Ground-state bootstrap of a loop of five Josephson junctions

Superconducting islands 1, 2, 3 and 4 and the ground, 0, are joined by the junctions 1–0, 1–3, 2–3 (area 2), 2–4 (flux phase π) and 4–0 (area 0.5). A junction of the default area, 1, has capacitance C and Josephson energy 2, in units of e²/2C. A further capacitance C joins each of 1–2, 2–3 and 3–4. H = 4nᵀc⁻¹n + V, where c is the capacitance matrix in units of C, nⱼ = −i ∂/∂φⱼ counts Cooper pairs, with no cut-off, and
  V = −2 cos φ₁ − cos φ₄ − 2 cos(φ₁ − φ₃) + 2 cos(φ₂ − φ₄) − 4 cos(φ₂ − φ₃).
Bound the ground energy E₀ on both sides.

Bounds, including derived ones, are rounded outwards (lower ones down, upper ones up). Gaps and growth factors come from the printed numbers.

Here c = [3, −1, −1, 0; −1, 5, −3, −1; −1, −3, 5, −1; 0, −1, −1, 2.5], so the charging energy is 3n₁² + 5n₁n₂ + 5n₁n₃ + 4n₁n₄ + 4n₂² + 7n₂n₃ + 6n₂n₄ + 4n₃² + 6n₃n₄ + 4n₄². The ground state is invariant under (φ₁, φ₂, φ₃, φ₄) → (−φ₁, −φ₂, −φ₃, −φ₄). For an angle θ, write i[H, θ] = 2κm with [θ, m] = i, and V′ = i[m, V]. The stationarity of m sin tθ is the recursion 2κt⟨m cos tθ m⟩ = ⟨V′ sin tθ⟩ − ½κt³⟨cos tθ⟩. For instance, at t = 1:
  θ = φ₁: κ = 3, m = (6n₁ + 5n₂ + 5n₃ + 4n₄)/6, V′ = (6 sin φ₁ + 2 sin φ₄ + sin(φ₁ − φ₃) − sin(φ₂ − φ₄))/3
    ⟨m cos θ m⟩ = (6 − 9⟨cos φ₁⟩ + ⟨cos φ₃⟩ − 6⟨cos 2φ₁⟩ − 2⟨cos(φ₁ + φ₄)⟩ + 2⟨cos(φ₁ − φ₄)⟩ − ⟨cos(2φ₁ − φ₃)⟩ + ⟨cos(φ₁ + φ₂ − φ₄)⟩ − ⟨cos(φ₁ − φ₂ + φ₄)⟩)/36
  θ = φ₁ − φ₃: κ = 2, m = 0.25n₁ − 0.5n₂ − 0.75n₃ − 0.5n₄, V′ = 0.5 sin φ₁ − 0.5 sin φ₄ + 2 sin(φ₁ − φ₃) + sin(φ₂ − φ₃)
    ⟨m cos θ m⟩ = (4 + ⟨cos φ₃⟩ − 4⟨cos(φ₁ − φ₃)⟩ + 2⟨cos(φ₁ − φ₂)⟩ − ⟨cos(2φ₁ − φ₃)⟩ + ⟨cos(φ₁ − φ₃ + φ₄)⟩ − ⟨cos(φ₁ − φ₃ − φ₄)⟩ − 4⟨cos(2φ₁ − 2φ₃)⟩ − 2⟨cos(φ₁ + φ₂ − 2φ₃)⟩)/16

For a real periodic F, H is the local energy ε = (H exp F)/exp F plus a positive form in the operators ∂ⱼ − ∂ⱼF. Take
  F = 0.42 cos φ₁ + 0.13 cos φ₄ + 0.46 cos(φ₁ − φ₃) − 0.46 cos(φ₂ − φ₄) + 1.08 cos(φ₂ − φ₃)
  ∂₁F = −0.42 sin φ₁ − 0.46 sin(φ₁ − φ₃)
  ∂₂F = 0.46 sin(φ₂ − φ₄) − 1.08 sin(φ₂ − φ₃)
  ∂₃F = 0.46 sin(φ₁ − φ₃) + 1.08 sin(φ₂ − φ₃)
  ∂₄F = −0.13 sin φ₄ − 0.46 sin(φ₂ − φ₄)
  ε = −1.3048 − 0.74 cos φ₁ + 0.0598 cos φ₂ − 0.0966 cos φ₃ − 0.48 cos φ₄ + 0.2646 cos 2φ₁ + 0.1092 cos(φ₁ + φ₄) − 0.1092 cos(φ₁ − φ₄) − 1.08 cos(φ₁ − φ₃) − 0.2484 cos(φ₁ − φ₂) + 1.08 cos(φ₂ − φ₄) − 2.92 cos(φ₂ − φ₃) + 0.2484 cos(φ₃ − φ₄) + 0.0338 cos 2φ₄ + 0.0966 cos(2φ₁ − φ₃) − 0.0966 cos(φ₁ + φ₂ − φ₄) − 0.0598 cos(φ₁ − φ₃ + φ₄) + 0.0598 cos(φ₁ − φ₃ − φ₄) + 0.0966 cos(φ₁ − φ₂ + φ₄) − 0.0598 cos(φ₂ − 2φ₄) + 0.2116 cos(2φ₁ − 2φ₃) + 0.2484 cos(φ₁ + φ₂ − 2φ₃) + 0.2116 cos(2φ₂ − 2φ₄) − 0.2484 cos(2φ₂ − φ₃ − φ₄) + 0.5832 cos(2φ₂ − 2φ₃)
A sum of squares proves ε ≥ −5.8, so E₀ ≥ −5.8.

At level L, an operator O combines products of up to L of V's exponentials, and of up to L − 1 with one nⱼ. Every state has ⟨O†O⟩ ≥ 0, and the ground state is stationary and has ⟨O†[H, O]⟩ ≥ 0 too. The least and greatest ⟨H⟩ that they allow bound E₀, by exactly checked semidefinite duals. The gap is from the lower bound to the best trial energy, relative to the zero-point energy, E₀ − min V ≈ 4.63.

L | operators | lower, from ⟨O†O⟩ alone | lower | upper | gap | seconds
1 | 15 | −6.01 | −5.74 | none | 0.23 | 0.1
2 | 105 | −4.742 | −4.702 | −2.73 | 0.0032 | 150

Trial states give E₀ ≤ −1.02 (a product state) and E₀ ≤ −4.687 (all |nⱼ| ≤ 6). With constraints left out at level 2:

restriction | lower | distance from the best trial energy grows by
⟨O†[H, O]⟩ ≥ 0 only at level 1, stationarity kept | −4.738 | ×3.4
no new operator uses φ₁ | −4.765 | ×5.2
no new operator uses φ₁ − φ₃ | −4.784 | ×6.5

The constraints bound other means too. The last two columns are uncertified.

mean of | certified at level 2, with ⟨H⟩ ≤ the trial energy | an optimum of ⟨O†O⟩ ≥ 0 at level 1 | product state
cos φ₁ | [0.397, 0.484] | 0.62 | 0.62
cos(φ₁ − φ₃) | [0.541, 0.624] | 0.68 | 0.33

With a flux phase of 0 on junction 2–4 instead, level 2 and a trial state put E₀ in [−5.191, −5.167], lower by at least 0.465. The harmonic approximation min V + ½Σω, with min V ≈ −9.320 and ω ≈ 2.05, 2.64, 3.16, 3.56, gives −3.615, which is provably too high.